XY tree of six spins with a staggered mode

With Pauli matrices X, Y, Z, and no cut-off on the quanta, whose energy is the unit,
H = h + a†a + gV(a + a†), g = 0.4,
h = Z₁ + Z₂ + Z₃ + Z₄ + Z₅ + Z₆ + 0.25(X₁X₂ + Y₁Y₂ + X₂X₃ + Y₂Y₃ + X₂X₆ + Y₂Y₆ + X₃X₄ + Y₃Y₄ + X₄X₅ + Y₄Y₅),
V = X₁ − X₂ + X₃ − X₄ + X₅ + X₆.
Enclose the lowest energy E.

Bounds, which may include a small safety margin, are rounded outwards (lower ones down, upper ones up). Gaps come from the printed numbers.

h has the lowest level −6.000. With |A|² = A†A, dropping |a + gV|² leaves h − 0.16V² ≥ −8.534, where
V² = 6 − 2(X₁X₂ − X₁X₃ + X₁X₄ − X₁X₅ − X₁X₆ + X₂X₃ − X₂X₄ + X₂X₅ + X₂X₆ + X₃X₄ − X₃X₅ − X₃X₆ + X₄X₅ + X₄X₆ − X₅X₆).
The bound ignores the commutators
C = [h, V] = 2i(Y₁ − Y₂ + Y₃ − Y₄ + Y₅ + Y₆) + 0.5i(Y₁Z₂ − Z₁Y₂ − Y₂Z₃ + Z₂Y₃ − Y₂Z₆ + Z₂Y₆ + Y₃Z₄ − Z₃Y₄ − Y₄Z₅ + Z₄Y₅),
D = [V, C] = −4(Z₁ + Z₂ + Z₃ + Z₄ + Z₅ + Z₆) − 2(Y₁Y₂ + Z₁Z₂ + Y₂Y₃ + Z₂Z₃ + Y₂Y₆ + Z₂Z₆ + Y₃Y₄ + Z₃Z₄ + Y₄Y₅ + Z₄Z₅),
C†C = 26.5 + 2(Z₁ + Z₅ + Z₆) + 6Z₂ + 4(Z₃ + Z₄) − 0.5(X₁X₂ − Z₁Z₃ − Z₁Z₆ + X₂X₃ − Z₂Z₄ + X₂X₆ + X₃X₄ − Z₃Z₅ − Z₃Z₆ + X₄X₅) − 8(Y₁Y₂ + Y₁Y₄ − Y₁Y₅ + Y₂Y₃ + Y₂Y₅ + Y₂Y₆ + Y₃Y₄ + Y₄Y₅ + Y₄Y₆ − Y₅Y₆) + 8.5(Y₁Y₃ + Y₁Y₆ + Y₂Y₄ + Y₃Y₅ + Y₃Y₆) − 2(Y₁Y₂Z₃ + Z₁Y₂Y₃ + Y₁Z₂Y₄ − Z₁Y₂Y₄ − Y₁Z₂Y₅ + Z₁Y₂Y₅ + Y₁Y₂Z₆ + Z₁Y₂Y₆ − Y₁Y₃Z₄ + Y₁Z₃Y₄ + Y₁Y₄Z₅ − Y₁Z₄Y₅ + Y₂Y₃Z₄ + Z₂Y₃Y₄ + Y₂Z₃Y₅ − Z₂Y₃Y₅ + Y₂Y₃Z₆ + Y₂Z₃Y₆ − Y₂Y₄Z₅ + Y₂Z₄Y₅ − Y₂Y₄Z₆ + Z₂Y₄Y₆ + Y₂Y₅Z₆ − Z₂Y₅Y₆ + Y₃Y₄Z₅ + Z₃Y₄Y₅ − Y₃Z₄Y₆ + Z₃Y₄Y₆ + Y₄Z₅Y₆ − Z₄Y₅Y₆) + 4(Y₁Z₂Y₃ + Y₁Z₂Y₆ + Y₂Z₃Y₄ + Z₂Y₃Y₆ + Y₃Z₄Y₅) + 0.5(Y₁Z₂Y₃Z₄ − Y₁Z₂Z₃Y₄ − Z₁Y₂Y₃Z₄ + Z₁Y₂Z₃Y₄ − Y₁Z₂Y₄Z₅ + Y₁Z₂Z₄Y₅ + Z₁Y₂Y₄Z₅ − Z₁Y₂Z₄Y₅ + Y₂Z₃Y₄Z₅ − Y₂Z₃Z₄Y₅ − Z₂Y₃Y₄Z₅ + Z₂Y₃Z₄Y₅ − Y₂Y₃Z₄Z₆ + Y₂Z₃Y₄Z₆ + Z₂Y₃Z₄Y₆ − Z₂Z₃Y₄Y₆ + Y₂Y₄Z₅Z₆ − Y₂Z₄Y₅Z₆ − Z₂Y₄Z₅Y₆ + Z₂Z₄Y₅Y₆).

Eigenstates have ⟨[H, Va]⟩ = ⟨(C − V)a − gV²⟩ = 0. Adding cg times this and its adjoint turns the square into |a + g(1 − c)V − gcC|², and leaves h − g²[(1 + c²)V² − c(1 − c)D + c²C†C]. Its lowest level, a lower bound on E for any c, is at least −8.496 at c = 0.03, −8.480 at 0.05, −8.473 at 0.1, −8.515 at 0.15 and −8.608 at 0.2 (near the best of eleven values tried, 20 ms in all). For c = 0.1 the operator is
h − 0.1616V² + 0.0144D − 0.0016C†C.

The adiabatic bound works with the coordinate q = (a + a†)/2 instead. The zero-point energy of an oscillator of frequency κ gives a†a ≥ (1 − κ²)q² − (1 − κ)/2, and what is left can be minimized at each q. The lowest level of h + 0.8qV is concave in q, so it lies above its chords, and its slope is at most 4.8 in size. At q = 0, ±0.4, …, ±2.8 it is at least −6.001, −6.494, −7.622, −9.045, −10.627, −12.302, −14.038, −15.814. With κ = 0.05 the worst piece is −3.622 − 4.34q + 0.9975q² − 0.475, at q ≈ 2.175, so E ≥ −8.818. A finer and wider grid gives −8.812 at κ = 0.05, and a coherent state at q = 2.2 gives E ≤ −8.323.

Ritz gives −6.475 with 1 quantum, −6.910 with 2, −7.623 with 4, −8.240 with 8 and −8.36033 with 16. From below, E ≥ x if every 64×64 pivot Fₙ = h + n − x − (n + 1)g²VFₙ₊₁⁻¹V is positive, where a completed square shows Fₙ ≥ n/2 for large n. With that and Ritz at 37 quanta, E is in [−8.3604777, −8.3604776] (0.2 s). Relative to the shift from h's level (≈ 2.36) the gaps are 7.4% (square), 4.8% (commutator) and 19% (adiabatic).

uncertified means | h | V² | D | C†C
lowest level at c = 0 | −4.04 | 28.07 | 9.70 | 18.21
at c = 0.1 | −3.93 | 28.76 | 9.25 | 18.80
Ritz state, with ⟨a†a⟩ ≈ 4.6 | −3.70 | 29.88 | 9.53 | 22.01

As g varies, with the lower bounds on the left:
g | square | commutator (c) | adiabatic (κ) | E | coherent state
0.1 | −6.063 | −6.046 (0.25) | −6.061 (0.88) | [−6.030, −6.029] | −5.999
0.2 | −6.289 | −6.228 (0.25) | −6.271 (0.5) | [−6.149, −6.148] | −5.999
0.3 | −6.906 | −6.824 (0.15) | −6.998 (0.15) | [−6.639, −6.638] | −6.528
0.4 | −8.534 | −8.473 (0.1) | −8.812 (0.05) | [−8.361, −8.360] | −8.323
0.6 | −14.976 | −14.931 (0.05) | −15.361 (0) | [−14.870, −14.869] | −14.859
0.8 | −24.742 | −24.712 (0.03) | −25.171 (0) | [−24.674, −24.673] | −24.670